# Second-order perturbation theory made rigorous with dressed annihilators: 4 electrons in 4 orbitals of N-methylformamide with its N–C3 bond stretched to 1.55 Å

N-methylformamide (C₂H₅NO, SMILES CNC=O, with its heavy atoms numbered from the left), with its N–C3 bond stretched from 1.34 to 1.55 Å. Bond lengths in Å: C3–O 1.20. We keep 4 electrons in 4 localized RHF/6-31G orbitals, and freeze the other 28. Filled in the mean field: 1 = σ(C3–O), 2 = p(O). Empty: 3 = σ*(N–C3), 4 = σ*(C3–O).

H = Σ h_pq E_pq + ½ Σ (pq|rs) (E_pq E_rs − δ_qr E_ps), where E_pq = a†_p↑ a_q↑ + a†_p↓ a_q↓. It is defined by these rounded integrals, in units of 5 millihartree, with h_pq = h_qp and (pq|rs) = (qp|rs) = (rs|pq). Any others are zero.
h11 = −682, h22 = −498, h33 = −210, h44 = −339, h12 = 1, h13 = −11, h14 = 74, h23 = −36, h24 = −3, h34 = 18
(11|11) = 180, (11|22) = 132, (11|33) = 91, (11|44) = 152, (22|22) = 147, (22|33) = 69, (22|44) = 119, (33|33) = 128, (33|44) = 93, (44|44) = 141
(12|12) = 14, (13|13) = 4, (14|14) = 35, (23|23) = 7, (24|24) = 6, (34|34) = 6
(11|12) = −1, (11|13) = 4, (11|14) = −19, (11|23) = 8, (11|24) = 1, (11|34) = −3, (22|12) = −1, (22|13) = 3, (22|14) = −31, (22|23) = 19, (22|24) = 1, (22|34) = −3, (33|12) = 3, (33|13) = −4, (33|14) = 13, (33|23) = −10, (33|24) = 1, (33|34) = −1, (44|12) = −1, (44|13) = 3, (44|14) = −12, (44|23) = 6, (44|24) = 1, (44|34) = −1
(12|13) = −1, (12|24) = −6, (12|34) = −5, (13|14) = −2, (13|23) = 1, (13|24) = −2, (13|34) = 3, (14|23) = −11, (14|24) = −1, (14|34) = 2, (23|34) = −1

Proved bounds are rounded outwards, and the gaps between them come from the printed numbers. Means, estimates and other approximate numbers below are rounded one at a time, so a list of them can miss its exact total in the last digit, and one that shows as zero may just be small.

The aim is to bound the lowest energy E of 4 electrons from below. The plan, which follows Hastings, is to square operators that annihilate the ground state to first order in the repulsion. Write E12 for E_pq with p = 1 and q = 2, n1 = E11, T12 = E12 + E21, a1 = a_1↑ and |A|² = A†A.

## Normal order about the mean field

The mean-field determinant Φ = |2200⟩ has the energy −1533, which is worked out below. Let i and j run over its filled orbitals and a and b over its empty ones, and count holes and excited electrons by x1 = 2 − n1, x2 = 2 − n2, x3 = n3 and x4 = n4. Then
H = −1533 + F + V + V† + W,
where V = ½ Σ (ia|jb) E_ai E_bj excites two electrons:
V = 2 E31² − 2 E31E41 + E31E32 − 2 E31E42 + 17.5 E41² − 11 E41E32 − E41E42 + 3.5 E32² + 3 E42²
W is the rest of the repulsion, written with operators X_pq (p ≤ q) that give zero on Φ: the de-excitations E_ia, the T_ij and T_ab, and δn_p, which is n_p less its value in Φ. It is Σ (pq|rs) X_pq† X_rs, with a factor ½ on each term in which neither X is a de-excitation. That leaves a one-electron operator F. It is the Fock operator, measured from Φ,
252 x1 + 101 x2 + 99 x3 + 162 x4 − T12 − T13 − T14 + 8 T34
less the self-repulsion that W gives to a single hole or excited electron, which is ½ Σ_k (ik|kj) or ½ Σ_c (ac|cb), summed over the orbitals on its own side:
F = 155 x1 + 20.5 x2 + 32 x3 + 88.5 x4 − 2 T12 − T13 − T14 + 9 T34

## A trial state

H is small enough to diagonalize numerically, so we use the ground state and its energy to choose a short trial state, allowing up to seven configurations and 26 determinants in all. For an upper bound, mix these configurations, where |2↑↓0⟩ means a†_1↑ a†_1↓ a†_2↑ a†_3↓ acting on the vacuum, and so on:
φ1 = |2200⟩
φ2 = |0202⟩
φ3 = |↑↑↓↓⟩ − |↑↓↑↓⟩ − |↓↑↓↑⟩ + |↓↓↑↑⟩
φ4 = |2020⟩
φ5 = |2002⟩
φ6 = |2↑↓0⟩ − |2↓↑0⟩
φ7 = |02↑↓⟩ − |02↓↑⟩
The determinant |2200⟩ has the energy −2·682 − 2·498 + 180 + 147 + 4·132 − 2·14 = −1533. By the Slater–Condon rules, the lower triangle of ⟨φi|H + 1533|φj⟩ is
φ1: 0
φ2: 35, 611
φ3: −40, −34, 1948
φ4: 7, 0, −34, 413
φ5: 6, 14, 14, 6, 350
φ6: 0, 0, 154, −58, 0, 290
φ7: −4, 22, 2, 0, 0, 0, 1194
Take ψ = 200 φ1 − 11 φ2 + 4 φ3 − 3 φ4 − 3 φ5 − 3 φ6 + φ7. Then ⟨ψ|H + 1533|ψ⟩ = −120134 and ⟨ψ|ψ⟩ = 40223, so E ≤ −1533 − 120134/40223 ≤ −1535.98.

For comparison, second-order perturbation theory lowers the energy by Σ (ia|jb)(2 (ia|jb) − (ib|ja))/(ε_a + ε_b − ε_i − ε_j). With the diagonal of the Fock matrix as ε, and one term for each set of orbitals, that is 16/702 + 8/765 + 2/551 + 412/614 + 1225/828 + 2/677 + 49/400 + 36/526 ≈ 2.38. It is an estimate, and not a bound in either direction.

## Dropping the rest of the repulsion

W gives zero on Φ, so dropping it costs nothing at first order. But it has to be nonnegative, and the factor ½, or the rounding of the integrals, can spoil that. Add a little of some |X|², and pay for that out of F, using |E_ia|² ≤ x_i + x_a, δn_p² ≤ 2 x_p, and T_pq² ≤ 2 x_p + 2 x_q for two filled or two empty orbitals. Where W has some to spare, it can give to F instead, because an integer q has q² ≥ ±q. We tune these amounts numerically for the best bound, together with the weights of the squares in the next section.

Since the δn add up to zero, δn4 can be eliminated, and an exact Cholesky factorization of the coefficients then shows that
W + 0.6 T12² + 1.8|E13|² + 17|E14|² + 11|E23|² + |E24|² + T34² − 4.5 δn1² ≥ 0.
The terms after W are at most 15.5 x1 + 13.2 x2 + 14.8 x3 + 20 x4, which comes out of F.

## Dressing the annihilators

To first order the ground state is (1 − ½ Σ t_iajb E_ai E_bj) Φ, for some amplitudes t. To that order it is annihilated by a_a + θ_a and by a_i† + θ_i, where
θ_a = Σ t_iajb a_i E_bj (summed over i, j, b) and θ_i = −Σ t_iajb a_a† E_bj (summed over a, j, b).
Square each of these with a weight w_p, and add its partner w_p |θ_p†|², and the same for spin down. The squares contain w_p x_p, which comes out of F. Their cross terms add up to exactly V + V† if
t_iajb = (ia|jb)/(w_i + w_a + w_j + w_b).
What remains is the anticommutator w_p (θ†θ + θθ†), in which the partner has cancelled the terms with six fermion operators. To bound it, expand θ = Σ c_m m, where each m is a different product of three operators that create holes or excited electrons. Each m†m + mm† is at most 1. If m and m′ have no factor in common, m† anticommutes with m′. If they share one or two factors, their cross terms are at most ½ |c c′| or |c c′| times the number of holes and excited electrons in the spin orbitals that they don't share.

The constants add up to the second-order formula with w_a in place of ε_a and −w_i in place of ε_i, so the weights should be as large as F allows. Its coefficients of x, after paying for W, are (139.5, 7.3, 17.2, 68.5). There are as many holes as excited electrons, so a chemical potential can move any amount from one side to the other. Only the sums w_i + w_a matter, and the tightest limit is about w2 + w3 ≤ 24.5. It can be worth exceeding a limit, but then the leftover one-electron operator goes negative, and that is paid for below. To avoid that, some must also be kept back for the cross terms, and a term b T_pq between two filled or two empty orbitals needs the amounts kept back from them to have a product of about b² or more. We alternate between tuning and adjusting what is kept back for the cross terms, and stop after three adjustments. Tuning the weights numerically, together with the changes to W, gives
w1 = 131, w2 = 6.5, w3 = 6.5, w4 = 46
The second-order formula then gives 16/275 + 8/314.5 + 2/150.5 + 412/190 + 1225/354 + 2/229.5 + 49/26 + 36/105 ≈ 7.96.
With Σ for the sum over the two spins, and rounding up,
θ1 = −(4/275) a3†E31 + (2/314.5) a3†E41 − (1/150.5) a3†E32 + (2/190) a3†E42 + (2/314.5) a4†E31 − (35/354) a4†E41 + (11/190) a4†E32 + (1/229.5) a4†E42
131 Σ (θ1†θ1 + θ1θ1†) ≤ 4.15 + 1.04 x1 + 1.53 x2 + 1.87 x3 + 1.58 x4
θ2 = −(1/150.5) a3†E31 + (11/190) a3†E41 − (7/26) a3†E32 + (2/190) a4†E31 + (1/229.5) a4†E41 − (6/105) a4†E42
6.5 Σ (θ2†θ2 + θ2θ2†) ≤ 1.06 + 0.17 x1 + 0.14 x2 + 0.24 x3 + 0.26 x4
θ3 = (4/275) a1E31 − (2/314.5) a1E41 + (1/150.5) a1E32 − (2/190) a1E42 + (1/150.5) a2E31 − (11/190) a2E41 + (7/26) a2E32
6.5 Σ (θ3†θ3 + θ3θ3†) ≤ 1.03 + 0.19 x1 + 0.18 x2 + 0.12 x3 + 0.14 x4
θ4 = −(2/314.5) a1E31 + (35/354) a1E41 − (11/190) a1E32 − (1/229.5) a1E42 − (2/190) a2E31 − (1/229.5) a2E41 + (6/105) a2E42
46 Σ (θ4†θ4 + θ4θ4†) ≤ 1.74 + 0.83 x1 + 0.94 x2 + 0.64 x3 + 0.47 x4

Subtracting all this leaves the one-electron operator
6.27 x1 − 1.99 x2 + 7.83 x3 + 20.05 x4 − 2 T12 − T13 − T14 + 9 T34
It is zero in Φ. Filling the lowest eigenvectors of its matrix, with their eigenvalues bounded in exact arithmetic, shows that it is never below −0.18. Hence
E ≥ −1533 − 4.15 − 1.06 − 1.03 − 1.74 − 0.18 = −1541.16

The lower bound is at most 5.18 below the upper bound. Evaluating each nonnegative part in ψ shows where that slack lies.

| part | slack |
| --- | --- |
| the squares of the dressed operators | 3.50 |
| their partners | 0.02 |
| the bounds on the anticommutators | 0.08 |
| the dropped W, and the bounds on the terms added to it | 1.17 |
| the leftover one-electron operator | 0.40 |
| rounding of the total and of the rows above | 0.01 |

We also tried keeping parts of |E14|² and |E23|² back from W and dressing them too, but tuning showed that little or nothing is worth keeping, so we stay with the simpler proof. For such a try we roughly estimate each de-excitation's gain, and take up to four, in the order of their orbitals, from those whose estimates are over 8% of the largest.

## Result

So −1541.16 ≤ E ≤ −1535.98 is proved for this Hamiltonian. The window is 5.18 wide (about 26 millihartree), against the 2.98 by which the upper bound lies below the mean-field determinant. Diagonalizing in floating point gives E ≈ −1536.10, which isn't part of the proof.

# The same method for one C–H σ bond and two lone pairs of the acetaldehyde enolate with its H4–C1–C2–O dihedral at 95°

The acetaldehyde enolate (C₂H₃O⁻, SMILES C=C[O-], with its heavy atoms numbered from the left), turned about its C1–C2 bond so that the dihedral H4–C1–C2–O is 95° (from 180°). Bond lengths in Å: C1–H5 1.08. We keep 6 electrons in 4 localized RHF/6-31G* orbitals, and freeze the other 18. Filled in the mean field: 1 = σ(C1–H5), 2 = p(O), 3 = p(C1). Empty: 4 = σ*(C1–H5).

H = Σ h_pq E_pq + ½ Σ (pq|rs) (E_pq E_rs − δ_qr E_ps), where E_pq = a†_p↑ a_q↑ + a†_p↓ a_q↓. It is defined by these rounded integrals, in units of 5 millihartree, with h_pq = h_qp and (pq|rs) = (qp|rs) = (rs|pq). Any others are zero.
h11 = −458, h22 = −367, h33 = −364, h44 = −285, h12 = 2, h13 = 1, h14 = −41, h23 = −4, h24 = 1, h34 = −1
(11|11) = 132, (11|22) = 39, (11|33) = 88, (11|44) = 126, (22|22) = 150, (22|33) = 46, (22|44) = 39, (33|33) = 100, (33|44) = 90, (44|44) = 130
(13|13) = 7, (14|14) = 30, (34|34) = 5
(11|24) = −1, (22|12) = −1, (22|13) = 1, (22|14) = 4, (22|23) = −1, (22|24) = 1, (33|14) = 19, (44|14) = 1, (44|24) = −1
(13|34) = 5, (14|34) = 1

The aim is to bound the lowest energy E of 6 electrons from below.

## Normal order about the mean field

The mean-field determinant Φ = |2220⟩ has the energy −1318, which is worked out below. Let i and j run over its filled orbitals and a and b over its empty ones, and count holes and excited electrons by x1 = 2 − n1, x2 = 2 − n2, x3 = 2 − n3 and x4 = n4. Then
H = −1318 + F + V + V† + W,
where V = ½ Σ (ia|jb) E_ai E_bj excites two electrons:
V = 15 E41² + E41E43 + 2.5 E43²
W is the rest of the repulsion, written with operators X_pq (p ≤ q) that give zero on Φ: the de-excitations E_ia, the T_ij and T_ab, and δn_p, which is n_p less its value in Φ. That leaves a one-electron operator F. It is the Fock operator, measured from Φ,
79 x1 + 47 x2 + 3 x3 + 190 x4 + T12 + 3 T13 − 5 T23 − T34
less the self-repulsion that W gives to a single hole or excited electron, which is ½ Σ_k (ik|kj) or ½ Σ_c (ac|cb), summed over the orbitals on its own side:
F = 9.5 x1 − 28 x2 − 50.5 x3 + 125 x4 + 0.5 T12 + 3 T13 − 5.5 T23 − T34

## A trial state

H is small enough to diagonalize numerically, so we use the ground state and its energy to choose a short trial state, allowing up to seven configurations and 26 determinants in all. For an upper bound, mix these configurations, where |2220⟩ means a†_1↑ a†_1↓ a†_2↑ a†_2↓ a†_3↑ a†_3↓ acting on the vacuum, and so on:
φ1 = |2220⟩
φ2 = |0222⟩
The determinant |2220⟩ has the energy −2·458 − 2·367 − 2·364 + 132 + 150 + 100 + 4·39 + 4·88 + 4·46 − 2·7 = −1318. By the Slater–Condon rules, the lower triangle of ⟨φi|H + 1318|φj⟩ is
φ1: 0
φ2: 30, 356
Take ψ = 50 φ1 − 4 φ2. Then ⟨ψ|H + 1318|ψ⟩ = −6304 and ⟨ψ|ψ⟩ = 2516, so E ≤ −1318 − 6304/2516 ≤ −1320.50.

For comparison, second-order perturbation theory lowers the energy by Σ (ia|jb)(2 (ia|jb) − (ib|ja))/(ε_a + ε_b − ε_i − ε_j). With the diagonal of the Fock matrix as ε, and one term for each set of orbitals, that is 900/538 + 2/462 + 25/386 ≈ 1.74.

## Dropping the rest of the repulsion

W gives zero on Φ, so dropping it costs nothing at first order. But it has to be nonnegative, and the factor ½, or the rounding of the integrals, can spoil that. Here T13² has the coefficient 3.5, |E34|² has 5 and each of their cross terms 5, whose square is more than the product. Add a little of some |X|², and pay for that out of F, using |E_ia|² ≤ x_i + x_a, δn_p² ≤ 2 x_p, and T_pq² ≤ 2 x_p + 2 x_q for two filled or two empty orbitals. Where W has some to spare, it can give to F instead, because an integer q has q² ≥ ±q.

Since the δn add up to zero, δn4 can be eliminated, and an exact Cholesky factorization of the coefficients then shows that
W + 0.1 T12² + 0.4 T13² + 0.1 T23² + 0.3|E24|² + 1.7|E34|² − 3.2 δn1² − 1.6 δn4² − 6.6(δn1 + δn4)² ≥ 0.
Use (δn1 + δn4)² ≥ −x1 + x4. The terms after W are at most 4.4 x1 + 0.7 x2 + 2.7 x3 − 6.2 x4, which comes out of F.

## Dressing the annihilators

The constants add up to the second-order formula with w_a in place of ε_a and −w_i in place of ε_i, so the weights should be as large as F allows. Its coefficients of x, after paying for W, are (5.1, −28.7, −53.2, 131.2). Only the sums w_i + w_a matter, and the tightest limit is about w3 + w4 ≤ 78. It can be worth exceeding a limit, but then the leftover one-electron operator goes negative, and that is paid for below. Tuning the weights numerically, together with the changes to W, gives
w1 = 109, w2 = 0, w3 = 25, w4 = 25
The second-order formula then gives 900/268 + 2/184 + 25/100 ≈ 3.62.
With Σ for the sum over the two spins, and rounding up,
θ1 = −(30/268) a4†E41 − (1/184) a4†E43
109 Σ (θ1†θ1 + θ1θ1†) ≤ 2.74 + 0.07 x1 + 0.07 x3
θ3 = −(1/184) a4†E41 − (5/100) a4†E43
25 Σ (θ3†θ3 + θ3θ3†) ≤ 0.13 + 0.01 x1 + 0.01 x3
θ4 = (30/268) a1E41 + (1/184) a1E43 + (1/184) a3E41 + (5/100) a3E43
25 Σ (θ4†θ4 + θ4θ4†) ≤ 0.76 + 0.19 x1 + 0.19 x3

Subtracting all this leaves the one-electron operator
−104.17 x1 − 28.7 x2 − 78.47 x3 + 106.2 x4 + 0.5 T12 + 3 T13 − 5.5 T23 − T34
It is zero in Φ. Filling the lowest eigenvectors of its matrix, with their eigenvalues bounded in exact arithmetic, shows that it is never below −0.09. Hence
E ≥ −1318 − 2.74 − 0.13 − 0.76 − 0.09 = −1321.72

The lower bound is at most 1.22 below the upper bound.

| part | slack |
| --- | --- |
| the squares of the dressed operators | 0.53 |
| their partners | 0.02 |
| the bounds on the anticommutators | 0.02 |
| the dropped W, and the bounds on the terms added to it | 0.53 |
| the leftover one-electron operator | 0.12 |

## Dressing the de-excitations too

The squares would vanish on the ground state, to first order, if their amplitudes were right. But moving the pair from 1 to 4 has t ≈ 0.11, against 0.080 in ψ, because its denominator is too small. The dropped W contains (ia|ia) |E_ia|², which repels the state in which both electrons have moved from i to a. So keep a part k |E_ia|² back from W, and dress it as well. Between the occupations (2, 0) and (0, 2) of i and a, |E_ia|² + t (E_ai² + E_ia²) + 2t² is at least the square 2 (t, 1)ᵀ(t, 1), and elsewhere it is nonnegative. That adds 2k to the denominator D = 2 w_i + 2 w_a of this one amplitude. If all of K = (ia|ia) could be kept, the gain would be K²/D − K²/(D + 2K).

| i → a | K | D | estimated gain |
| --- | --- | --- | --- |
| 1 → 4 | 30 | 268 | 0.61 |
| 3 → 4 | 5 | 100 | 0.02 |

But the more is kept, the more it costs to keep the rest of W nonnegative. In this step we consider only the de-excitations whose estimated gains are over 8% of the largest, and at most the first four of those. Try it for 1 → 4. Tuning everything again gives k = 13.1 for 1 → 4.

Since the δn add up to zero, δn4 can be eliminated, and an exact Cholesky factorization of the coefficients then shows that
W − 13.1|E14|² + 2.2 δn3² + 0.1 T12² + 0.5 T13² + 0.1 T23² + 0.6|E24|² + 2.1|E34|² − 2.7 δn1² − 2.1 δn4² ≥ 0.
Apart from those kept back, the terms after W are at most −1.5 x1 + x2 + 7.7 x3 + 0.6 x4, which comes out of F.

The weights from the same tuning are
w1 = 111, w2 = 0, w3 = 21, w4 = 21
for which the second-order formula gives 900/290.2 + 2/174 + 25/84 ≈ 3.41.
With the new denominators in the θ,
111 Σ (θ1†θ1 + θ1θ1†) ≤ 2.38 + 0.07 x1 + 0.07 x3
21 Σ (θ3†θ3 + θ3θ3†) ≤ 0.16 + 0.01 x1 + 0.01 x3
21 Σ (θ4†θ4 + θ4θ4†) ≤ 0.61 + 0.17 x1 + 0.17 x3
13.1 (|E14|² + (30/290.2)(E41² + E14²)) ≥ −0.28

Subtracting all this leaves the one-electron operator
−100.25 x1 − 29 x2 − 79.45 x3 + 103.4 x4 + 0.5 T12 + 3 T13 − 5.5 T23 − T34
It is zero in Φ. Filling the lowest eigenvectors of its matrix, with their eigenvalues bounded in exact arithmetic, shows that it is never below −0.1. Hence
E ≥ −1318 − 2.38 − 0.16 − 0.61 − 0.28 − 0.1 = −1321.53

The lower bound is at most 1.03 below the upper bound.

| part | slack |
| --- | --- |
| the squares of the dressed operators | 0.45 |
| their partners | 0.02 |
| the bounds on the anticommutators | 0.02 |
| the dressed E14 | 0.02 |
| the dropped W, and the bounds on the terms added to it | 0.38 |
| the leftover one-electron operator | 0.14 |

## Result

So −1321.53 ≤ E ≤ −1320.50 is proved for this Hamiltonian. The window is 1.03 wide (about 5.2 millihartree), against the 2.5 by which the upper bound lies below the mean-field determinant. Diagonalizing in floating point gives E ≈ −1320.61, which isn't part of the proof.

# The same method for two C–C σ bonds and one lone pair of the molecule C=CC(=O)C=C with its O–C3–C5–C6 dihedral at 150°

The molecule C₅H₆O (SMILES C=CC(=O)C=C, with its heavy atoms numbered from the left), turned about its C3–C5 bond so that the dihedral O–C3–C5–C6 is 150° (from 152°). Bond lengths in Å: C2–C3, C3–C5 1.48. We keep 6 electrons in 5 delocalized RHF/6-31G orbitals, named by their main parts, and freeze the other 38. Filled in the mean field: 1 = σ(C2–C3) + σ(C3–C5), 2 = σ(C2–C3) − σ(C3–C5) − p(O), 3 = p(O). Empty: 4 = σ*(C2–C3) − σ*(C3–C5), 5 = σ*(C2–C3) + σ*(C3–C5).

H = Σ h_pq E_pq + ½ Σ (pq|rs) (E_pq E_rs − δ_qr E_ps), where E_pq = a†_p↑ a_q↑ + a†_p↓ a_q↓. It is defined by these rounded integrals, in millihartree, with h_pq = h_qp and (pq|rs) = (qp|rs) = (rs|pq). Any others are zero.
h11 = −3061, h22 = −2844, h33 = −2398, h44 = −1898, h55 = −1909, h12 = 1, h13 = 3, h14 = 296, h15 = 3, h23 = −40, h24 = −3, h25 = 267, h35 = 91, h45 = 6
(11|11) = 605, (11|22) = 501, (11|33) = 340, (11|44) = 565, (11|55) = 521, (22|22) = 497, (22|33) = 416, (22|44) = 474, (22|55) = 508, (33|33) = 594, (33|44) = 326, (33|55) = 385, (44|44) = 562, (44|55) = 512, (55|55) = 559
(12|12) = 119, (13|13) = 37, (14|14) = 113, (15|15) = 46, (23|23) = 110, (24|24) = 53, (25|25) = 98, (34|34) = 25, (35|35) = 48, (45|45) = 108
(11|12) = −2, (11|13) = −3, (11|14) = −90, (11|15) = −1, (11|23) = 99, (11|24) = −1, (11|25) = −54, (11|35) = 18, (11|45) = −3, (22|12) = 2, (22|14) = −46, (22|15) = −1, (22|23) = 33, (22|24) = 2, (22|25) = −62, (22|34) = 1, (22|35) = −13, (22|45) = 1, (33|12) = −1, (33|13) = 1, (33|14) = −24, (33|15) = −1, (33|23) = −125, (33|24) = 1, (33|25) = −11, (33|34) = −1, (33|35) = −86, (33|45) = −1, (44|12) = −2, (44|13) = −3, (44|14) = −66, (44|15) = −2, (44|23) = 96, (44|24) = −1, (44|25) = −33, (44|34) = −1, (44|35) = 28, (44|45) = −3, (55|12) = 3, (55|13) = 1, (55|14) = −56, (55|23) = 58, (55|24) = 3, (55|25) = −84, (55|34) = 2, (55|35) = −4, (55|45) = 2
(12|13) = 65, (12|14) = −1, (12|15) = 16, (12|23) = 1, (12|24) = 44, (12|34) = 36, (12|35) = 1, (12|45) = 102, (13|15) = 16, (13|23) = −1, (13|24) = 30, (13|34) = 23, (13|45) = 59, (14|23) = 5, (14|24) = −1, (14|25) = 76, (14|34) = −1, (14|35) = 36, (14|45) = −1, (15|24) = 44, (15|25) = 1, (15|34) = 28, (15|35) = 1, (15|45) = 30, (23|25) = −1, (23|34) = 1, (23|35) = 58, (23|45) = 1, (24|34) = 35, (24|45) = 53, (25|35) = 31, (25|45) = 2, (34|45) = 43, (35|45) = 1

The aim is to bound the lowest energy E of 6 electrons from below.

## Normal order about the mean field

The mean-field determinant Φ = |22200⟩ has the energy −10414, which is worked out below. Let i and j run over its filled orbitals and a and b over its empty ones, and count holes and excited electrons by x1 = 2 − n1, x2 = 2 − n2, x3 = 2 − n3, x4 = n4 and x5 = n5. Then
H = −10414 + F + V + V† + W,
where V = ½ Σ (ia|jb) E_ai E_bj excites two electrons:
V = 56.5 E41² − E41E42 + 76 E41E52 − E41E43 + 36 E41E53 + 23 E51² + 44 E51E42 + E51E52 + 28 E51E43 + E51E53 + 26.5 E42² + 35 E42E43 + 49 E52² + 31 E52E53 + 12.5 E43² + 24 E53²
W is the rest of the repulsion, written with operators X_pq (p ≤ q) that give zero on Φ: the de-excitations E_ia, the T_ij and T_ab, and δn_p, which is n_p less its value in Φ. That leaves a one-electron operator F. It is the Fock operator, measured from Φ,
930 x1 + 742 x2 + 439 x3 + 641 x4 + 727 x5 − T14 − 2 T15 + T23 − T24 + T25 + T34
less the self-repulsion that W gives to a single hole or excited electron, which is ½ Σ_k (ik|kj) or ½ Σ_c (ac|cb), summed over the orbitals on its own side:
F = 549.5 x1 + 379 x2 + 68.5 x3 + 306 x4 + 393.5 x5 − 0.5 T12 − 0.5 T13 − T14 − 2 T15 − 12.5 T23 − T24 + T25 + T34 + 0.5 T45

## A trial state

H is small enough to diagonalize numerically, so we use the ground state and its energy to choose a short trial state, allowing up to seven configurations and 26 determinants in all. For an upper bound, mix these configurations, where |2↑↓20⟩ means a†_1↑ a†_1↓ a†_2↑ a†_3↓ a†_4↑ a†_4↓ acting on the vacuum, and so on:
φ1 = |22200⟩
φ2 = |↑↑2↓↓⟩ + |↑↓2↑↓⟩ − 2|↑↓2↓↑⟩ − 2|↓↑2↑↓⟩ + |↓↑2↓↑⟩ + |↓↓2↑↑⟩
φ3 = |02220⟩
φ4 = |20202⟩
φ5 = |↑2↓↑↓⟩ − |↑2↓↓↑⟩ − |↓2↑↑↓⟩ + |↓2↑↓↑⟩
φ6 = |2↑↓20⟩ − |2↓↑20⟩
φ7 = |20220⟩
The determinant |22200⟩ has the energy −2·3061 − 2·2844 − 2·2398 + 605 + 497 + 594 + 4·501 + 4·340 + 4·416 − 2·119 − 2·37 − 2·110 = −10414. By the Slater–Condon rules, the lower triangle of ⟨φi|H + 10414|φj⟩ is
φ1: 0
φ2: −456, 28980
φ3: 113, 156, 2275
φ4: 98, 156, 0, 2158
φ5: −128, 240, 164, 0, 8212
φ6: −70, −354, −130, 0, −320, 4058
φ7: 53, 612, 119, 108, 0, 250, 2035
Take ψ = 500 φ1 + 8 φ2 − 24 φ3 − 22 φ4 + 8 φ5 + 10 φ6 − 14 φ7. Then ⟨ψ|H + 10414|ψ⟩ = −5695284 and ⟨ψ|ψ⟩ = 252480, so E ≤ −10414 − 5695284/252480 ≤ −10436.5.

For comparison, second-order perturbation theory lowers the energy by Σ (ia|jb)(2 (ia|jb) − (ib|ja))/(ε_a + ε_b − ε_i − ε_j). With the diagonal of the Fock matrix as ε, and one term for each set of orbitals, that is 12769/3142 + 2/2954 + 17472/3040 + 2/2651 + 4288/2737 + 2116/3314 + 2/3126 + 2/2823 + 2809/2766 + 2450/2463 + 9604/2938 + 1922/2635 + 625/2160 + 2304/2332 ≈ 19.3.

## Dropping the rest of the repulsion

W gives zero on Φ, so dropping it costs nothing at first order. But it has to be nonnegative, and the factor ½, or the rounding of the integrals, can spoil that. Here T23² has the coefficient 55, |E35|² has 48 and each of their cross terms 58, whose square is more than the product. Add a little of some |X|², and pay for that out of F, using |E_ia|² ≤ x_i + x_a, δn_p² ≤ 2 x_p, and T_pq² ≤ 2 x_p + 2 x_q for two filled or two empty orbitals. Where W has some to spare, it can give to F instead, because an integer q has q² ≥ ±q.

Since the δn add up to zero, δn5 can be eliminated, and an exact Cholesky factorization of the coefficients then shows that
W + 6 δn1² + δn2² + 11 δn3² + 5 δn4² + 3 δn5² + 3 T13² + 21|E14|² + T23² + 15|E24|² + 28|E25|² + 19|E34|² + 30|E35|² + 3 T45² ≥ 0.
The terms after W are at most 39 x1 + 47 x2 + 79 x3 + 71 x4 + 70 x5, which comes out of F.

## Dressing the annihilators

The constants add up to the second-order formula with w_a in place of ε_a and −w_i in place of ε_i, so the weights should be as large as F allows. Its coefficients of x, after paying for W, are (510.5, 332, −10.5, 235, 323.5). Only the sums w_i + w_a matter, and the tightest limit is about w3 + w4 ≤ 224.5. It can be worth exceeding a limit, but then the leftover one-electron operator goes negative, and that is paid for below. Tuning the weights numerically, together with the changes to W, gives
w1 = 594, w2 = 408, w3 = 76, w4 = 76, w5 = 168
The second-order formula then gives 12769/1340 + 2/1154 + 17472/1246 + 2/822 + 4288/914 + 2116/1524 + 2/1338 + 2/1006 + 2809/968 + 2450/636 + 9604/1152 + 1922/820 + 625/304 + 2304/488 ≈ 53.9.
With Σ for the sum over the two spins, and rounding up,
θ1 = −(113/1340) a4†E41 + (1/1154) a4†E42 − (76/1246) a4†E52 + (1/822) a4†E43 − (36/914) a4†E53 − (46/1524) a5†E51 − (44/1246) a5†E42 − (1/1338) a5†E52 − (28/914) a5†E43 − (1/1006) a5†E53
594 Σ (θ1†θ1 + θ1θ1†) ≤ 19.3 + 7 x1 + 8.9 x2 + 6.3 x3 + 12.1 x4 + 12.8 x5
θ2 = (1/1154) a4†E41 − (44/1246) a4†E51 − (53/968) a4†E42 − (35/636) a4†E43 − (76/1246) a5†E41 − (1/1338) a5†E51 − (98/1152) a5†E52 − (31/820) a5†E53
408 Σ (θ2†θ2 + θ2θ2†) ≤ 16.6 + 6.9 x1 + 6.1 x2 + 4.9 x3 + 10.2 x4 + 9.9 x5
θ3 = (1/822) a4†E41 − (28/914) a4†E51 − (35/636) a4†E42 − (25/304) a4†E43 − (36/914) a5†E41 − (1/1006) a5†E51 − (31/820) a5†E52 − (48/488) a5†E53
76 Σ (θ3†θ3 + θ3θ3†) ≤ 3.6 + 0.9 x1 + x2 + 1.2 x3 + 1.8 x4 + 1.8 x5
θ4 = (113/1340) a1E41 − (1/1154) a1E42 + (76/1246) a1E52 − (1/822) a1E43 + (36/914) a1E53 − (1/1154) a2E41 + (44/1246) a2E51 + (53/968) a2E42 + (35/636) a2E43 − (1/822) a3E41 + (28/914) a3E51 + (35/636) a3E42 + (25/304) a3E43
76 Σ (θ4†θ4 + θ4θ4†) ≤ 4.8 + 3.9 x1 + 4.1 x2 + 4.1 x3 + 1.6 x4 + 2 x5
θ5 = (46/1524) a1E51 + (44/1246) a1E42 + (1/1338) a1E52 + (28/914) a1E43 + (1/1006) a1E53 + (76/1246) a2E41 + (1/1338) a2E51 + (98/1152) a2E52 + (31/820) a2E53 + (36/914) a3E41 + (1/1006) a3E51 + (31/820) a3E52 + (48/488) a3E53
168 Σ (θ5†θ5 + θ5θ5†) ≤ 9.8 + 5.6 x1 + 7.7 x2 + 7.3 x3 + 3.5 x4 + 2.8 x5

Subtracting all this leaves the one-electron operator
−107.8 x1 − 103.8 x2 − 110.3 x3 + 129.8 x4 + 126.2 x5 − 0.5 T12 − 0.5 T13 − T14 − 2 T15 − 12.5 T23 − T24 + T25 + T34 + 0.5 T45
It is zero in Φ. Filling the lowest eigenvectors of its matrix, with their eigenvalues bounded in exact arithmetic, shows that it is never below −1.1. Hence
E ≥ −10414 − 19.3 − 16.6 − 3.6 − 4.8 − 9.8 − 1.1 = −10469.2

The lower bound is at most 32.7 below the upper bound.

| part | slack |
| --- | --- |
| the squares of the dressed operators | 21.3 |
| their partners | 0.2 |
| the bounds on the anticommutators | 1.5 |
| the dropped W, and the bounds on the terms added to it | 8.1 |
| the leftover one-electron operator | 1.6 |

We also tried keeping parts of |E14|², |E24|², |E25|² and |E34|² back from W and dressing them too, but tuning showed that little or nothing is worth keeping, so we stay with the simpler proof.

## Result

So −10469.2 ≤ E ≤ −10436.5 is proved for this Hamiltonian. The window is 32.7 millihartree wide, against the 22.5 by which the upper bound lies below the mean-field determinant. Diagonalizing in floating point gives E ≈ −10441.0, which isn't part of the proof.